Rydberg blockade on a king's graph with vacancies (19 atoms), at detuning Δ = 1

19 atoms sit on a square grid of spacing 1 (dots are empty):
  1  2  3  .  .
  4  5  6  7  .
  8  9  . 10 11
  . 12 13 14  .
 15 16 17 18 19
A radius of 1.6 blockades 44 pairs. No such pair may be doubly excited. In units of half the Rabi frequency, H = −Σ σˣᵢ − Δk on the allowed configurations, where k counts excited atoms and Δ = 1. Bound the lowest energy E₀.

Bounds, including those on Hψ/ψ, ⟨k⟩ and the cliques' levels, are rounded outwards (lower ones down, upper ones up). Widths come from the printed bounds.

Keeping the blockade only inside the cliques {1}, {2,3,6}, {4,5,8,9}, {7,10,11}, {12,13,16,17}, {14,18,19}, {15} enlarges the space, which can only lower the energy. Each clique is then a superatom whose drive grows as √size, with lowest level −(1 + √(1 + 4×4))/2 > −2.562, −(1 + √(1 + 4×3))/2 > −2.303 and −(1 + √(1 + 4×1))/2 > −1.619, so E₀ ≥ −2×2.562 − 3×2.303 − 2×1.619 = −15.271.

Off-diagonal elements are ≤ 0, so E₀ ≥ min Hψ/ψ for any ψ > 0 (Barta). The N(k) configurations with k excitations leave at most F(k) atoms free to be excited. Take ψ = 0.81ᵏ. Then Hψ/ψ (last column) is lowest for an excited set that leaves the most free:
k | N | such a set | its free atoms | F | −k/0.81 − k − 0.81F ≥
0 | 1 | {} | {1…19} | 19 | −15.39
1 | 19 | {15} | {1…11,13,14,17,18,19} | 16 | −15.2
2 | 127 | {11,19} | {1…6,8,9,12,13,15,16,17} | 13 | −15
3 | 371 | {15,17,19} | {1…11} | 11 | −15.62
4 | 492 | {11,15,17,19} | {1…6,8,9} | 8 | −15.42
5 | 285 | {1,8,15,17,19} | {3,6,7,10,11} | 5 | −15.23
6 | 72 | {1,3,8,11,15,19} | {13,17} | 2 | −15.03
7 | 7 | {1,3,8,10,15,17,19} | {} | 0 | −15.65
So this ψ gives E₀ ≥ −15.65. From above, ψ = 0.85ᵏ weights the rows by N×0.7225ᵏ ≈ 1, 13.7, 66.3, 140, 134, 56.1, 10.2, 0.719. The unrounded weights give ⟨k⟩ ≥ 3.433, so E₀ ≤ −(1 + 2/0.85)⟨k⟩ ≤ −11.51.

Now let ψ be any function of k. Barta gives E₀ ≥ −15.32 if every ratio r(k) = ψ(k+1)/ψ(k) has F(k)r(k) ≤ 15.32 − k − k/r(k−1). Rounding each down:
  r(0) = 15.32/19 → 0.806
  r(1) = (15.32 − 1 − 1/0.806)/16 → 0.817
  r(2) = (15.32 − 2 − 2/0.817)/13 → 0.836
  r(3) = (15.32 − 3 − 3/0.836)/11 → 0.793
  r(4) = (15.32 − 4 − 4/0.793)/8 → 0.784
  r(5) = (15.32 − 5 − 5/0.784)/5 → 0.788
  r(6) = (15.32 − 6 − 6/0.788)/2 → 0.852
and finally 15.32 − 7 − 7/0.852 ≈ 0.10 ≥ 0. This is a tridiagonal eigenproblem with squared off-diagonals (k+1)F(k) = 19, 32, 39, 44, 40, 30, 14. Rayleigh's upper bound replaces F(k) by its mean (k+1)N(k+1)/N(k), giving 19, 2²×127/19 ≈ 26.7, 3²×371/127 ≈ 26.3, 4²×492/371 ≈ 21.2, 5²×285/492 ≈ 14.5, 6²×72/285 ≈ 9.09, 7²×7/72 ≈ 4.76.

Barta's and Rayleigh's bounds, each optimized separately, with parameters counted after symmetry and widths relative to the 5.6311 that driving provably gains below −7:
  ψ(k), from the two tridiagonal eigenvalues (7 parameters): [−15.3130, −11.6339], 65%
  a factor per excited atom (19 parameters, 0.1 s): [−14.1204, −12.5841], 27%
  × a function of k (25 parameters): [−13.6007, −12.5921], 18%
  × a factor per free atom (41 parameters, 0.5 s): [−12.9113, −12.6263], 5.1%
  × pair factors at distance 2 in the blockade graph (87 parameters, 3 s): [−12.7495, −12.6286], 2.1%
  eigenvector (all 1374 configurations): [−12.6312, −12.6311]

Elsewhere ψ(k) gives [−4.10, −3.75] at Δ = −4, [−11.41, −8.73] at Δ = 0, [−20.08, −16.37] at Δ = 2 and [−140.71, −140.23] at Δ = 20. For large Δ the ends approach −7Δ − 14/Δ and −7Δ − 4.76/Δ.